A Peierls distortion of the Hubbard model on the frustrated diamond chain at n = 1

Spin-½ electrons move on an infinite one-dimensional lattice with sites A, B, C, D, E and F in each cell. Each cell's bonds, with the far end's cell offset in brackets, are of two types:
  α (sides): A–B, A–C, B–D, C–D, D–E, D–F, E–A(1), F–A(1)
  β (short diagonals): B–C, E–F
Coordination numbers are 4 for A and D, and 3 for B, C, E and F.

  H = −Σ_bonds t T_ij + Σ_sites U d_i,

with T_ij = Σ_σ (c†_iσ c_jσ + h.c.), n_i = n_i↑ + n_i↓ and d_i = n_i↑ n_i↓. Here t = 1 and U = 1. There is n = 1 electron per site, and e is the ground-state energy per site. A static distortion multiplies t by 1 + u on A–B, A–C, B–D and C–D, and by 1 − u on D–E, D–F, E–A(1) and F–A(1), at an elastic cost Ku² per site, with |u| ≤ 1. For which K does the minimum of Φ = e(u) + Ku² provably lie at u ≠ 0, and where?

Bounds on e, Φ and |u| are rounded outwards (lower ones down, upper ones up), and the limits on K down; a tiny safety margin can shift even round values. Gaps come from the printed numbers.

Lower bounds come from Anderson's argument. In a symmetry-averaged state equivalent terms have equal means, so one cell of H − μ Σ n_i has the same mean as any cluster operator h with the same total coefficient for each type of term. That mean is at least the lowest level of h over all particle numbers, or the sum of these if several clusters share h. The equivalent sites are A ~ D and B ~ C ~ E ~ F. At u ≠ 0 only the symmetries that keep the distortion count, so some types split. The coefficients are optimized on the sites B0 C0 D0 E0 (I) and D0 E0 F0 A1 (II), and then on A0 B0 C0 D0 E0 F0 A1 B1, there with T_ij and S_i·S_j allowed on further pairs (S_i the spin at i), in 12 s a point. Sites are named by position, so B1 is site B of cell 1. Upper bounds are from matrix-product states of bond dimension up to 56. The gap between the two is given relative to the energy 1.1608 that the undistorted trial state gains over uncorrelated sites, filled at random so as to minimize just the on-site terms. These have energy 0.

At u = 0, with sites numbered from 1 as listed, the coefficients on four sites, at μ = 1.34, round to
  h on I = 0, so it is unused.
  h on II = −8(T_12 + T_13 + T_24 + T_34)/4 − 2 T_23 + 2(d_1 + d_4)/2 + 4(d_2 + d_3)/2 − 2.68(n_1 + n_4)/2 − 5.36(n_2 + n_3)/2.
With 0, 1, 2, … electrons the lowest levels are about 0.000, 0.000, 0.000, 0.000, 0.000, 0.000, 0.000, 0.000, 0.000 on I; 0.00, −7.34, −14.22, −15.40, −16.098, −16.098, −15.12, −12.74, −10.08 on II. The proved minima give e ≥ [−0.0001 − 16.0985 + 1.34 × 6]/6 = −1.3431.

At u = 0.5, the coefficients on four sites, at μ = 1.46, round to
  h on I = −6(T_13 + T_23)/2 − 0.82 T_34 − T_12 + 1.95 d_3 + 2(d_1 + d_2)/2 − 0.03 d_4 − 2.89 n_3 − 2.92(n_1 + n_2)/2 + 0.1 n_4.
  h on II = −1.18(T_12 + T_13 + T_24 + T_34)/4 − T_23 + 0.05(d_1 + d_4)/2 + 2.03(d_2 + d_3)/2 − 0.03(n_1 + n_4)/2 − 3.02(n_2 + n_3)/2.
The levels are about 0.00, −6.97, −13.35, −13.573, −13.579, −13.584, −13.27, −10.67, −7.50 on I; 0.00, −2.64, −4.885, −4.900, −4.902, −4.903, −4.74, −4.53, −4.02 on II. The proved minima give e ≥ [−13.5842 − 4.9026 + 1.46 × 6]/6 ≥ −1.6212. A separate certificate, not shown, has less rounded coefficients, and its own minima over all particle numbers give −1.6202.

The table's other lower bounds, including all those on 8 sites, come from separate certificates that are not shown. Unless stated otherwise, what follows uses the better lower bound in each row.
u | lower bound, 4 sites | lower bound, 8 sites | upper bound | gap
0 | −1.3431 | −1.2160 | −1.1608 | 4.8%
0.1 | −1.4493 | −1.2212 | – | –
0.2 | −1.4812 | −1.2282 | −1.1791 | 4.2%
0.3 | −1.5203 | −1.2398 | −1.2031 | 3.2%
0.4 | −1.5664 | −1.2615 | −1.2333 | 2.4%
0.5 | −1.6202 | −1.2962 | −1.2817 | 1.2%
0.6 | −1.6820 | −1.3424 | −1.3347 | 0.66%
0.8 | −1.8291 | −1.4529 | −1.4511 | 0.16%
1 | −2.0045 | −1.5779 | – | –

The lattice distorts if some trial state has Φ below the lower bound at u = 0:
  u = 0.2: −1.1791 is too high
  u = 0.3: −1.2031 is too high
  u = 0.4: (−1.2160 + 1.2333)/0.4² proves it for K < 0.108
  u = 0.5: (−1.2160 + 1.2817)/0.5² proves it for K < 0.262
  u = 0.6: (−1.2160 + 1.3347)/0.6² proves it for K < 0.329
  u = 0.8: (−1.2160 + 1.4511)/0.8² proves it for K < 0.367
So u ≠ 0 for every K < 0.367. The bound from four sites would reach K < 0.168. If the trial energy at u = 0 were exact, the limit would be 0.483.

A symmetry reverses u, and e is concave in u since H is linear in it. So between grid points e lies above the chords of the lower bounds. At K = 0.29 the best trial state has Φ ≤ −1.4511 + 0.29 × 0.8² ≤ −1.2655.
range of u | slope of the chord | Φ is at least | verdict
0 to 0.1 | −0.052 | −1.2184 | excluded
0.1 to 0.2 | −0.07 | −1.2185 | excluded
0.2 to 0.3 | −0.116 | −1.2166 | excluded
0.3 to 0.4 | −0.217 | −1.2153 | excluded
0.4 to 0.5 | −0.347 | −1.2237 | excluded
0.5 to 0.6 | −0.462 | −1.2380 | excluded
0.6 to 0.8 | −0.5525 | −1.2673 | possible
0.8 to 1 | −0.625 | −1.2879 | possible
Solving for the crossings, and rounding outwards, leaves 0.78 ≤ |u| ≤ 1.

At K = 0.2, u = 0.8 gives Φ ≤ −1.3231, which leaves 0.79 ≤ |u| ≤ 1. At K = 0.6, u = 0 gives Φ ≤ −1.1608, which leaves |u| ≤ 0.44. At K = 2, u = 0 gives Φ ≤ −1.1608, which leaves |u| ≤ 0.19.